A quantum dot of 18 unit cubes in four layers

Layer 1:
· · · · ·
· · · · ·
· A B · ·
C · · D E

Layer 2:
· · · · ·
· · · · ·
F G H · ·
I J K L M

Layer 3:
· · · · ·
· · · · ·
· · N · ·
· · · · ·

Layer 4:
· · O · ·
· · P · ·
· Q R · ·
· · · · ·

Layers are stacked along z, with x to the right and y up the page. Bound the lowest eigenvalue λ of the continuum −∇² in the union of A to R, with ψ = 0 on its surface. How is the kinetic energy shared between the directions?

Bounds, including the ranges in percent, are rounded outwards (lower ones down, upper ones up). Gaps and those ranges come from the printed bounds.

Enlarging the dot lowers λ, so the enclosing 5×4×4 box gives λ ≥ π²(1/25 + 1/16 + 1/16) ≥ 1.628. The ball of the same volume 18, with a radius just under 1.6258, lies lower too (Faber–Krahn), so λ ≥ π²/1.6258² ≥ 3.733. Along a wall-to-wall chord of length ℓ, the kinetic energy is at least π²/ℓ² per unit probability. Summed over the axis-parallel chords through a point, 1/ℓ² is 1/16 + 1/9 + 1/4 = 61/144 in H and R; 1/25 + 1/4 + 1/4 = 27/50 in I; 1/9 + 1/4 + 1/4 = 11/18 in G; 1/25 + 1/4 + 1 = 129/100 in J, K, L and M; 1/16 + 1/4 + 1 = 21/16 in B; 1/9 + 1/4 + 1 = 49/36 in F; and no less in A, C, D, E, N, O, P and Q. So λ ≥ 61π²/144 ≥ 4.180.

A plane section, which costs at least its own lowest level (certified separately), can replace two of the chords. Each cube then pays for its section and for the chord normal to it.

normal | sections and their lower bounds | a cheapest cube | λ ≥
x | BHKNOPR 7.99; AGJ, CFI 9.58; DL, EM 12.33; Q 19.73 | K: 7.99 + π²/25 | 8.38
y | ABFGHNQR 4.47; CDEIJKLM 4.69; O, P 19.73 | R: 4.47 + π²/9 | 5.56
z | FGHIJKLM 3.49; OPQR 9.35; AB, DE 12.33; C, N 19.73 | H: 3.49 + π²/16 | 4.10

The inscribed 3×2×1 box FGHIJK gives λ ≤ 49π²/36 ≤ 13.44. A better trial state mixes the normalized ground states of four boxes, each extended by zero: u₁ on FGHIJK (3×2×1, level 13.44), u₂ on ABGH (2×1×2, level 14.81), u₃ on BHNR (1×1×4, level 20.36) and u₄ on CI (1×1×2, level 22.21). Where they overlap, (∫uᵢuⱼ, ∫∇uᵢ·∇uⱼ) is (0.291, 1.77) for u₁u₂; (0.124, 0.521) for u₁u₃; (0.129, 0.779) for u₁u₄; (0.360, 4.67) for u₂u₃. These are rounded to the safe side, and ψ = 10u₁ + 7u₂ + u₃ + u₄ has ∫ψ² ≥ 201.84 and ∫|∇ψ|² ≤ 2451.44, so λ ≤ 12.15.

Hersch's method gives each shared face its own number p, and adds p∫ψ² over that face to the energy on one side and −p∫ψ² on the other, which changes nothing in total. Each cube then separates into intervals with these Robin coefficients at their ends (∞ at walls), and λ is at least the lowest cube's level. The table gives each interval's two coefficients and its ground state, with rounded constants and coordinates measured within the cube, and adds up the exact levels, each rounded down.

cube | x ends: ground state | y | z | level ≥
A | (∞, 0.4): sin(1.79x) | (∞, ∞): sin(πy) | (∞, −1.8): sinh(1.68z) | 3.20 + 9.86 − 2.82 = 10.24
B | (−0.4, ∞): sin(1.26(1−x)) | (∞, ∞): sin(πy) | (∞, −1.4): sinh(1.14z) | 1.59 + 9.86 − 1.31 = 10.14
C | (∞, ∞): sin(πx) | (∞, ∞): sin(πy) | (∞, −3.1): sinh(3.09z) | 9.86 + 9.86 − 9.54 = 10.18
D | (∞, 1.9): sin(2.27x) | (∞, ∞): sin(πy) | (∞, −2.2): sinh(2.14z) | 5.14 + 9.86 − 4.58 = 10.42
E | (−1.9, ∞): sinh(1.80(1−x)) | (∞, ∞): sin(πy) | (∞, 0.6): sin(1.88z) | −3.24 + 9.86 + 3.53 = 10.15
F | (∞, −1.5): sinh(1.29x) | (−0.2, ∞): sin(1.43(1−y)) | (∞, ∞): sin(πz) | −1.66 + 2.05 + 9.86 = 10.25
G | (1.5, −0.1): sin(0.914x + 0.55) | (1.1, ∞): sin(2.06(1−y)) | (1.8, ∞): sin(2.25(1−z)) | 0.83 + 4.24 + 5.04 = 10.11
H | (0.1, ∞): sin(1.63(1−x)) | (1.2, ∞): sin(2.09(1−y)) | (1.4, 3.1): sin(1.74(1−z) + 0.51) | 2.66 + 4.37 + 3.02 = 10.05
I | (∞, −0.5): sin(1.17x) | (∞, 0.2): sin(1.69y) | (3.1, ∞): sin(2.47(1−z)) | 1.35 + 2.85 + 6.09 = 10.29
J | (0.5, 0.1): cos(0.734x − 0.60) | (∞, −1.1): sinh(0.553y) | (∞, ∞): sin(πz) | 0.53 − 0.31 + 9.86 = 10.08
K | (−0.1, 2.2): sin(1.03(1−x) + 0.44) | (∞, −1.2): sinh(0.790y) | (∞, ∞): sin(πz) | 1.07 − 0.63 + 9.86 = 10.30
L | (−2.2, 1.2): cosh(2.22(1−x) + 0.61) | (∞, ∞): sin(πy) | (2.2, ∞): sin(2.33(1−z)) | −4.91 + 9.86 + 5.41 = 10.36
M | (−1.2, ∞): sinh(0.790(1−x)) | (∞, ∞): sin(πy) | (−0.6, ∞): sin(1.05(1−z)) | −0.63 + 9.86 + 1.10 = 10.33
N | (∞, ∞): sin(πx) | (∞, ∞): sin(πy) | (−3.1, 1.6): cosh(3.10(1−z) + 0.57) | 9.86 + 9.86 − 9.64 = 10.08
O | (∞, ∞): sin(πx) | (−3.1, ∞): sinh(3.09(1−y)) | (∞, ∞): sin(πz) | 9.86 − 9.54 + 9.86 = 10.18
P | (∞, ∞): sin(πx) | (−3.1, 3.1): exp(−3.1y) | (∞, ∞): sin(πz) | 9.86 − 9.61 + 9.86 = 10.11
Q | (∞, −3.1): sinh(3.09x) | (∞, ∞): sin(πy) | (∞, ∞): sin(πz) | −9.54 + 9.86 + 9.86 = 10.18
R | (3.1, ∞): sin(2.47(1−x)) | (∞, 3.1): sin(2.47y) | (−1.6, ∞): sinh(1.43(1−z)) | 6.09 + 6.09 − 2.04 = 10.14

Hence λ ≥ 10.05, set by H, which beats the planes' 8.38. Subdividing tightens this. Each row below uses the optimal p on its grid for the lower bound, and Rayleigh–Ritz with piecewise triquadratic functions for the upper one. Graded parts grow as 1:3:5 from both ends.

parts per side | numbers p | functions | lower | upper | gap/upper | time
1 | 21 | 43 | 10.15 | 11.43 | 11% | 10 ms
2 equal | 300 | 687 | 10.41 | 11.21 | 7.1% | 40 ms
4 equal | 2928 | 7231 | 10.73 | 11.12 | 3.5% | 0.5 s
4 graded | 2928 | 7231 | 10.83 | 11.09 | 2.3% | 0.6 s
6 graded | 10476 | 26543 | 10.94 | 11.08 | 1.3% | 4.2 s

Let T be the ground state's kinetic energy along one axis. Multiplying that term by t is the same as dividing lengths along the axis by √t, and the new level is at most 11.08 + (t − 1)T.

axis | t | lower | upper | hence
x | 0.64 | 10.20 | 10.46 | T ≤ 2.45
x | 1.44 | 11.49 | 11.76 | T ≥ 0.931
y | 0.64 | 9.12 | 9.34 | T ≤ 5.45
y | 1.44 | 12.45 | 12.72 | T ≥ 3.11
z | 0.64 | 8.69 | 8.86 | T ≤ 6.64
z | 1.44 | 12.69 | 13.00 | T ≥ 3.65

With 10.94 ≤ λ ≤ 11.08, T is 8% to 23% of λ along x (the best trial state has 14.6%), 28% to 50% of λ along y (the best trial state has 37.8%) and 32% to 61% of λ along z (the best trial state has 47.6%).